Two spin-½ fermions in a quartic double well, in one dimension

Two spin-½ fermions (ħ = m = 1) move in the continuum on the whole line, in the potential v(x) = 0.25x⁴ − x². They have the Gaussian repulsion w(r) = exp(−4r²). E is the lowest singlet, and E′ the lowest triplet.

Bounds, including those on orbital energies and Onsager's cost, are rounded outwards (lower ones down, upper ones up). Gaps come from the printed numbers.

Cutting the line at ±4 with Neumann conditions can only lower E, and v ≥ 48.000 outside. With one or two particles out there, their repulsion dropped and the rest bounded as below, the energy is at least −0.300 + 48.000 = 47.700 or 2 × 48.000 = 96.000. So a lower bound for |x| < 4 holds on the whole line, up to 47.700.

Inside the cuts, orbitals 1 to 4 have energies of at least −0.300, 0.046, 1.227, 2.459. Dropping w gives E ≥ −2 × 0.300 = −0.600.

Onsager: w is positive definite, so the two particles with countercharges 0.5 and 0.5 at −1 and 1 have energy ≥ 0, self-terms included. In place of their repulsion, v gains 0.5w(|x + 1|) + 0.5w(|x − 1|), at a cost of ½(2 + 0.5² + 0.5²)w(0) + 0.25w(2) ≤ 1.251. The new levels inside the cuts give E ≥ −2 × 0.057 − 1.251 = −1.365, worse than dropping w.

A preliminary trial state gives E ≤ −0.44. Bazley's inequality w ≥ P[P(w + c)⁻¹P]⁻¹P − c holds for any projection P and shift c > 0. If P keeps the orbital products with energy under the cutoff −0.44 + c, all others stay at or above −0.44, and a finite matrix gives the bound. For the orbitals (1,1) alone, ⟨w⟩ ≈ 0.216 would become 1/4.683 − 0.15 ≈ 0.064 at c = 0.15. The cutoff −0.29 keeps one singlet and gives −0.536. The final trial state's main configurations in the first eight orbitals have these uncertified weights.
orbitals | energy | in that matrix's lowest state | in the final trial state
(1,1) | −2 × 0.300 = −0.600 | 1.0000 | 0.9431
(2,2) | 2 × 0.046 = 0.092 | left out | 0.0534
(1,3) | −0.300 + 1.227 = 0.927 | left out | 0.0015
(3,3) | 2 × 1.227 = 2.454 | left out | 0.0012
(2,4) | 0.046 + 2.459 = 2.505 | left out | 0.0004
(4,4) | 2 × 2.459 = 4.918 | left out | 0.0002
all others | – | under 0.0005 | 0.0002

Rayleigh–Ritz with walls at ±4 gives upper bounds, and gaps are relative to w's effect, 0.160.
c | cutoff | Neumann states | lower | upper | gap | time
0.15 | −0.29 | 1 | −0.54 | −0.38 | 100% | 30 ms
1.5 | 1.06 | 4 | −0.454 | −0.432 | 14% | 30 ms
5 | 4.56 | 11 | −0.4416 | −0.4373 | 2.7% | 30 ms
15 | 14.56 | 38 | −0.44016 | −0.43986 | 0.19% | 40 ms
30 | 29.56 | 95 | −0.440106 | −0.440092 | 0.0088% | 50 ms
So −0.440106 ≤ E ≤ −0.440092. The trial state has ⟨w⟩ ≈ 0.112 and largest natural occupations 1.889, 0.108, 0.003, under 0.001.

The same method encloses the other state.
state | bound without w (inside the cuts) | main orbitals and weight | lower | upper | minus E
lowest triplet | −0.254 | (1,2), over 99% | −0.2439155 | −0.2439092 | [0.1961765, 0.1961968]

Other repulsions give:
w | E | E′ − E
0.1 exp(−4r²) | [−0.57811, −0.57809] | [0.32591, 0.32594]
0.25 exp(−4r²) | [−0.54906, −0.54905] | [0.29831, 0.29833]
0.5 exp(−4r²) | [−0.50654, −0.50652] | [0.25812, 0.25815]
1.5 exp(−4r²) | [−0.39230, −0.39228] | [0.15260, 0.15264]